Ranking 4 shapes of H₆⁵⁺

Shape I: Sites 1–6 are fixed at (0,0,1), (0,1,0), (0,1,1), (1,1,1), (1,2,1) and (2,2,1), in units of 2.2.
Shape II: Sites 1–6 are fixed at (0,0,1), (0,1,0), (0,1,1), (0,2,1), (1,1,1) and (2,1,1), in units of 2.2.
Shape III: Sites 1–6 are fixed at (0,0,1), (1,0,0), (1,0,1), (1,1,0), (1,1,1) and (2,1,1), in units of 2.2.
Shape IV: Sites 1–6 are fixed at (0,0,1), (1,0,1), (1,1,0), (1,1,1), (2,1,1) and (3,1,1), in units of 2.2.
Each site holds a proton. An electron in ℝ³ has H = −½Δ − Σ Zᵢ/rᵢ in atomic units, Zᵢ being the 6 charges and rᵢ its distances to them. How do I, II, III and IV rank by the ground energy E, and by E + U with the nuclear repulsion U?

Bounds are rounded outwards (lower ones down, upper ones up). Differences and the percentage come from the printed bounds.

First, each one's point group, its repulsion, and the upper bound from an atomic orbital exp(−Zᵢrᵢ) on the best site:
I (C₁): U = 5/2.2 + 5/√9.68 + 1/√14.52 + 2/√24.2 + 1/√29.04 + 1/√38.72 is in [4.895051, 4.895052]. Site 3 feels the potential 3/2.2 + 1/3.11 + 1/4.92 ≈ 1.89, and gives E ≤ −2.33.
II (Cs): U = 5/2.2 + 5/√9.68 + 2/4.4 + 3/√24.2 is in [4.944170, 4.944171]. Site 3 feels the potential 4/2.2 + 1/4.4 ≈ 2.05, and gives E ≤ −2.47.
III (C₂): U = 6/2.2 + 6/√9.68 + 2/√14.52 + 1/√24.2 is in [5.383888, 5.383889]. Site 3 feels the potential 3/2.2 + 2/3.11 ≈ 2.01, and gives E ≤ −2.44.
IV (C₁): U = 5/2.2 + 4/√9.68 + 1/√14.52 + 1/4.4 + 3/√24.2 + 1/√48.4 is in [4.801657, 4.801658]. Site 4 feels the potential 3/2.2 + 1/3.11 + 1/4.4 ≈ 1.91, and gives E ≤ −2.35.

By Lieb's monotonicity theorem, E can't fall if none of the 15 distances shrinks.
E(III) ≤ E(IV): sending III's sites 1–6 to IV's 3, 2, 4, 1, 5, 6 stretches R₂₆ from 3.81 to 4.92, R₃₆ from 3.11 to 4.4, R₄₅ from 2.2 to 4.92 and R₄₆ from 3.11 to 6.96.

Write E = −k²/2. Relative to −½Δ + k²/2, each k/rᵢ has the eigenvalue 1/n on the nth shell of Sturmians (hydrogen orbitals with exponent k) about its site. Raising these to 1/(N+1) past shell N can only strengthen the attraction, and dropping them only weaken it, so finite matrices enclose E (Birman–Schwinger). The table has these enclosures, and how many of the 6 pairs they order.
N | I | II | III | IV | by E | by E+U | time
2 | [−3.65, −1.51] | [−3.66, −1.54] | [−3.67, −1.65] | [−3.65, −1.50] | 0 | 0 | 0.2 s
4 | [−2.67, −2.25] | [−2.73, −2.35] | [−2.81, −2.54] | [−2.67, −2.22] | 0 | 0 | 0.2 s
6 | [−2.579, −2.491] | [−2.646, −2.567] | [−2.764, −2.724] | [−2.57, −2.46] | 3 | 3 | 0.5 s
8 | [−2.564, −2.536] | [−2.633, −2.608] | [−2.755, −2.737] | [−2.552, −2.523] | 5 | 5 | 2.5 s

N = 8 leaves open I/IV in E, and I/II in E + U. The ground state is invariant under its point group, and the same shells give a floor ρ under the second invariant level. So an invariant Gaussian trial function with variance σ² has Temple's E ≥ ⟨H⟩ − σ²/(ρ − ⟨H⟩).
I: 678 functions (36 s) give E ≤ ⟨H⟩ ≤ −2.554517 and σ² ≤ 3.73×10⁻⁵; with ρ = −2.25, E(I) ≥ −2.554517 − 3.73×10⁻⁵/0.304517 ≥ −2.55464.
II: 441 functions (24 s) give E ≤ ⟨H⟩ ≤ −2.6241748 and σ² ≤ 2.68×10⁻⁵; with ρ = −2.2, E(II) ≥ −2.6241748 − 2.68×10⁻⁵/0.4241748 ≥ −2.624238.
IV: 678 functions (35 s) give E ≤ ⟨H⟩ ≤ −2.5419556 and σ² ≤ 3.43×10⁻⁵; with ρ = −2.18, E(IV) ≥ −2.5419556 − 3.43×10⁻⁵/0.3619556 ≥ −2.542051.

With the best bounds above, the differences in E are II − III in [0.112, 0.131], I − II in [0.06953, 0.06973] and IV − I in [0.01246, 0.01269]. So III < II < I < IV. The widest enclosure is 9.2% of the least difference between III and IV, 0.194949. The single orbitals wrongly put IV below I and II below III. The differences in E + U are II − IV in [0.06022, 0.06040], I − II in [0.02041, 0.02061] and III − I in [0.288, 0.307]. So IV < II < I < III. II beats I although its nuclei repel more.